He⁺ in a spherical cavity with a screening cloud: Temple and Lehmann bounds

In atomic units, H = −½∇² − 2/r + 0.15 − 0.0005r² acts in the 3D continuum region r < 10, with ψ = 0 at r = 10. The terms after the first two are the potential of a uniform cloud of charge −1 that fills the ball. Enclose E, the lowest level with ℓ = 3. Levels are counted within that sector.

Bounds, including intermediate ones, are rounded outwards (lower ones down, upper ones up). Gaps and percentages come from the printed numbers.

If E < ρ ≤ E₂, the second level, then (H − E)(H − ρ) ≥ 0. That gives Temple's E ≥ ⟨H⟩ − variance/(ρ − ⟨H⟩) whenever ⟨H⟩ < ρ. The terms 0.15 − 0.0005r² are at least 0.1. Removing the wall at r = 10 lowers every level, to the Coulomb level n = 3 + 2 = 5, so E₂ ≥ −2²/(2·5²) + 0.1 = 0.02000. A share 0.48 of the kinetic energy holds −2/r above its level n = 4, −0.125/0.48. The other 0.52 sees the empty cavity, whose second level exceeds 0.5425, so E₂ ≥ 0.52·0.5425 − 0.125/0.48 + 0.1 ≥ 0.1216. The tangent 2/r ≤ (33/8)/r² + 8/33 turns the empty cavity's Bessel order 7/2 into 2. That function's second positive zero exceeds 8.417, so E₂ ≥ 8.417²/200 − 8/33 + 0.1 ≥ 0.2118. Rounding down, take ρ = 0.21.

Put r = 10x and write the radial function as r³ f(x). On 0 < x < 1,
  Hf = [−x f″ − 8f′ − (40 − 30x + 10x³)f]/(200x).
The measure is x⁸ dx, and f needs f(1) = 0. The first three basis functions are
  f₁ = 1 − x,  Hf₁ = −(4/25)/x + 7/20 − (3/20)x − (1/20)x² + (1/20)x³
  f₂ = x − x²,  Hf₂ = −(1/25)/x − 11/100 + (7/20)x − (3/20)x² − (1/20)x³ + (1/20)x⁴
  f₃ = x² − x³,  Hf₃ = −9/100 − (1/20)x + (7/20)x² − (3/20)x³ − (1/20)x⁴ + (1/20)x⁵
i, j | ⟨fᵢ, fⱼ⟩ | ⟨fᵢ, Hfⱼ⟩ | ⟨Hfᵢ, Hfⱼ⟩
1, 1 | 1/495 | 7/28600 | 1613/12870000
1, 2 | 1/660 | 1999/9009000 | 6137/43680000
2, 2 | 1/858 | 941/4504500 | 8497/53040000
1, 3 | 1/858 | 199/1001000 | ≈1.51403090e-4
2, 3 | 1/1092 | 1543/8008000 | ≈1.75070803e-4
3, 3 | 1/1365 | 2477/13613600 | ≈1.93690202e-4

Alone, f₁ has ⟨H⟩ = 63/520 ≈ 0.1212 and variance 0.04736. Subtracting 0.04736/0.0888 ≈ 0.533 gives E ≥ −0.412.
The 2×2 secular equation 4777500ε² − 2832200ε + 153809 = 0 has roots 0.060477 and 0.53235 (rounded up), so E ≤ 0.060477. Lehmann's vector, which maximizes the Temple bound, is near
  f = 5f₁ − 4f₂ = 5 − 9x + 4x²,
  Hf = −(16/25)/x + 219/100 − (43/20)x + (7/20)x² + (9/20)x³ − (1/5)x⁴,
with ⟨H⟩ = 5277/77000 ≈ 0.0685 and variance 0.004253. Subtracting 0.004253/0.1415 ≈ 0.0301 gives E ≥ 0.0384.
The 3×3 secular equation ε³ − 1.58650ε² + 0.457188ε − 0.0195100 ≈ 0 has roots 0.051620, 0.30809 and 1.2268 (rounded up), so E ≤ 0.051620. Lehmann's vector is near
  f = 14f₁ − 22f₂ + 9f₃ = 14 − 36x + 31x² − 9x³,
  Hf = −(34/25)/x + 651/100 − (41/4)x + (23/4)x² + (9/20)x³ − (31/20)x⁴ + (9/20)x⁵,
with ⟨H⟩ ≈ 0.05430 and variance 0.001046. Subtracting 0.001046/0.1557 ≈ 0.00672 gives E ≥ 0.04758.

More polynomials close the gap, which is given relative to Δ = E₂ − E ≈ 0.234:
functions | Ritz upper | Temple with Ritz's vector | Lehmann lower | gap/Δ | seconds
1 | 0.13 | −0.42 | −0.42 | 2.4 | 0.001
2 | 0.061 | −0.008 | 0.040 | 0.090 | 0.002
3 | 0.0517 | 0.0358 | 0.0477 | 0.017 | 0.003
4 | 0.05046 | 0.04819 | 0.04969 | 0.0033 | 0.004
6 | 0.0503582 | 0.0503483 | 0.0503544 | 1.6e-5 | 0.008
8 | 0.0503579528 | 0.0503579446 | 0.0503579499 | 1.2e-8 | 0.01

The lower bound that each floor gives, with three functions (the last is min Hψ/ψ for a polynomial with one node):
floor | ρ | Lehmann
free atom | 0.02 | no bound
shared kinetic energy | 0.1216 | 0.04060
inverse-square tangent | 0.2118 | 0.04783
local energy | 0.284 | 0.05027
At ρ = 0.21, raising the lower bound from 0.0477 to 0.0503579499 closes 66% of the 3-function gap.

The sector's lowest level of H + g/r is concave in g, with slope ⟨1/r⟩. Local-energy bounds put it above 0.06761 at g = 0.1, above 0.03289 at g = −0.1 and below 0.05036 at g = 0. The two chords give 0.1725 ≤ ⟨1/r⟩ ≤ 0.1747.